Bottom of the lowest band, from local energies, in a hexagonal lattice with plane group p6

A particle in the infinite continuum has H = −∇² + V, where

V = 0.2 C₁ + 0.05 C₂ + 0.1 C₃
C₁ = cos x + cos y + cos(x − y)
C₂ = cos(2x − y) + cos(x − 2y) + cos(x + y)
C₃ = cos(3x − 2y) + cos(2x + y) + cos(x − 3y)

The coordinates are the phases bᵢ·r of the cell's reciprocal basis, so ∇² = ∂x² + ∂x∂y + ∂y², with energies in units of ħ²b₁²/2m. Reciprocal vectors G = (h, j) have integer entries, and |G|² = h² + hj + j². Bound the least energy E₀, which is measured from V's mean.

Bounds are rounded outwards (lower ones down, upper ones up). Percentages come from the printed numbers.

Term by term V ≥ −(0.2×3 + 0.05×3 + 0.1×3) = −1.05, and subdividing the cell proves V ≥ v = −0.365. To improve on E₀ ≥ −0.365, write H = (∇ + ∇S)†·(∇ + ∇S) + ε, with S real and periodic. Here ε = V + ∇²S − |∇S|² is the local energy of exp(−S). The first term is nonnegative and annihilates exp(−S), so min ε ≤ E₀ ≤ max ε (Barta).

Build S from C₁, C₂ and C₃. Each symmetrized wave C below has −∇²C = tC, so its coefficient in ∇Cᵢ·∇Cⱼ is that in CᵢCⱼ times (tᵢ + tⱼ − t)/2.

wave | t | size at most
C₁ | 1 | 3
C₂ | 3 | 3
C₃ | 7 | 3
C₄ = cos 2x + cos 2y + cos(2x − 2y) | 4 | 3
C₅ = cos(3x − y) + cos(2x − 3y) + cos(x + 2y) | 7 | 3
C₆ = cos 3x + cos 3y + cos(3x − 3y) | 9 | 3
C₇ = cos(4x − 2y) + cos(2x − 4y) + cos(2x + 2y) | 12 | 3
C₈ = cos(4x − y) + cos(3x − 4y) + cos(x + 3y) | 13 | 3
C₉ = cos(4x − 3y) + cos(3x + y) + cos(x − 4y) | 13 | 3
C₁₀ = cos 4x + cos 4y + cos(4x − 4y) | 16 | 3
C₁₁ = cos(5x − 3y) + cos(3x + 2y) + cos(2x − 5y) | 19 | 3
C₁₂ = cos(5x − y) + cos(4x − 5y) + cos(x + 4y) | 21 | 3
C₁₃ = cos(6x − 4y) + cos(4x + 2y) + cos(2x − 6y) | 28 | 3

C₁² = 3/2 + C₁ + C₂ + (1/2) C₄, so |∇C₁|² = 3/2 + (1/2) C₁ − (1/2) C₂ − (1/2) C₄
C₁C₂ = C₁ + C₄ + (1/2) C₅ + (1/2) C₃, so ∇C₁·∇C₂ = (3/2) C₁ − (3/4) C₅ − (3/4) C₃
C₁C₃ = (1/2) C₂ + (1/2) C₄ + (1/2) C₅ + (1/2) C₆ + (1/2) C₇ + (1/2) C₉, so ∇C₁·∇C₃ = (5/4) C₂ + C₄ + (1/4) C₅ − (1/4) C₆ − C₇ − (5/4) C₉
C₂² = 3/2 + C₂ + C₆ + (1/2) C₇, so |∇C₂|² = 9/2 + (3/2) C₂ − (3/2) C₆ − (3/2) C₇
C₂C₃ = (1/2) C₁ + (1/2) C₄ + (1/2) C₅ + (1/2) C₈ + (1/2) C₁₀ + (1/2) C₁₁, so ∇C₂·∇C₃ = (9/4) C₁ + (3/2) C₄ + (3/4) C₅ − (3/4) C₈ − (3/2) C₁₀ − (9/4) C₁₁
C₃² = 3/2 + C₃ + C₁₂ + (1/2) C₁₃, so |∇C₃|² = 21/2 + (7/2) C₃ − (7/2) C₁₂ − (7/2) C₁₃

For S = s₁C₁ + s₂C₂ + s₃C₃, ε has mean −1.5 s₁² − 4.5 s₂² − 10.5 s₃², and its terms include C₁ times 0.2 − s₁ − 0.5 s₁² − 3 s₁s₂ − 4.5 s₂s₃, C₂ times 0.05 − 3 s₂ + 0.5 s₁² − 2.5 s₁s₃ − 1.5 s₂² and C₃ times 0.1 − 7 s₃ + 1.5 s₁s₂ − 3.5 s₃².

The coefficients 0.2, 1/60 and 1/70 would make ∇²S cancel V. Tuned for a term-by-term estimate, S = 0.17 C₁ + 0.019 C₂ + 0.015 C₃ gives
ε = −0.047337 + 0.0045775 C₁ + 0.0005335 C₂ − 0.0009425 C₃ + 0.008495 C₄ + 0.0031425 C₅ + 0.0018165 C₆ + 0.0056415 C₇ + 0.0004275 C₈ + 0.006375 C₉ + 0.000855 C₁₀ + 0.0012825 C₁₁ + 0.0007875 C₁₂ + 0.0007875 C₁₃.
The waves add up to at most 0.10700 in size, so E₀ ≥ −0.1544.

Tuned for the true minimum, S = 0.16 C₁ + 0.017 C₂ + 0.014 C₃ gives
ε = −0.0417585 + 0.017969 C₁ + 0.0057665 C₂ + 0.005394 C₃ + 0.007606 C₄ + 0.002603 C₅ + 0.0015535 C₆ + 0.0049135 C₇ + 0.000357 C₈ + 0.0056 C₉ + 0.000714 C₁₀ + 0.001071 C₁₁ + 0.000686 C₁₂ + 0.000686 C₁₃.
At (π, π/2), ε ≈ −0.0642, and subdivision proves −0.0664 ≤ ε ≤ 0.124 everywhere.

Since min ε is concave in S, it can be maximized numerically, and then proved by subdivision. The listed waves join S in order of their terms' sizes in the last ε above. The shortfall is measured from the upper end of −0.0486679 ≤ E₀ ≤ −0.0486678, which Ritz's method and a Schur complement give in 453 fully symmetric functions (the ground state is positive, so it has that symmetry).

waves in S | rounded coefficients of C₁, C₂, C₃ | E₀ ≥ | relative shortfall | time
C₁, C₂ and C₃ | 0.17, 0.017, 0.014 | −0.0618 | 27% | 37 ms
+ C₄, C₉ | 0.17, 0.018, 0.014 | −0.0559 | 15% | 73 ms
+ C₅, C₆, C₇ | 0.17, 0.018, 0.015 | −0.0517 | 6.2% | 82 ms
+ C₈, C₁₀, C₁₁, C₁₂, C₁₃ | 0.17, 0.019, 0.015 | −0.04933 | 1.4% | 0.2 s
+ 13 more from the previous row's ε | 0.17, 0.019, 0.015 | −0.048697 | 0.060% | 1.1 s

Second-order perturbation theory gives −0.2²×(3/2)/1 − 0.05²×(3/2)/3 − 0.1²×(3/2)/7 ≈ −0.06339, which is provably too low, by about 30% of |E₀|.

Scale V by λ, and compare the first row's bound and relative shortfall with those of the Schur complement on the 6 functions of least t, which lowers λV among the rest to a floor proved afresh for each λ. Barta's bounds use the unrounded coefficients.

λ | E₀ at most | floor of λV | rounded coefficients in S | Barta | Schur
1 | −0.0486678 | −0.365 | 0.17, 0.017, 0.014 | −0.0618 (27%) | −0.0486694 (0.0033%)
4 | −0.45386 | −1.46 | 0.45, 0.061, 0.052 | −0.530 (17%) | −0.45419 (0.073%)
16 | −2.989 | −5.84 | 0.94, 0.18, 0.16 | −3.36 (12%) | −3.028 (1.3%)

The Schur bound is the higher at each of these depths.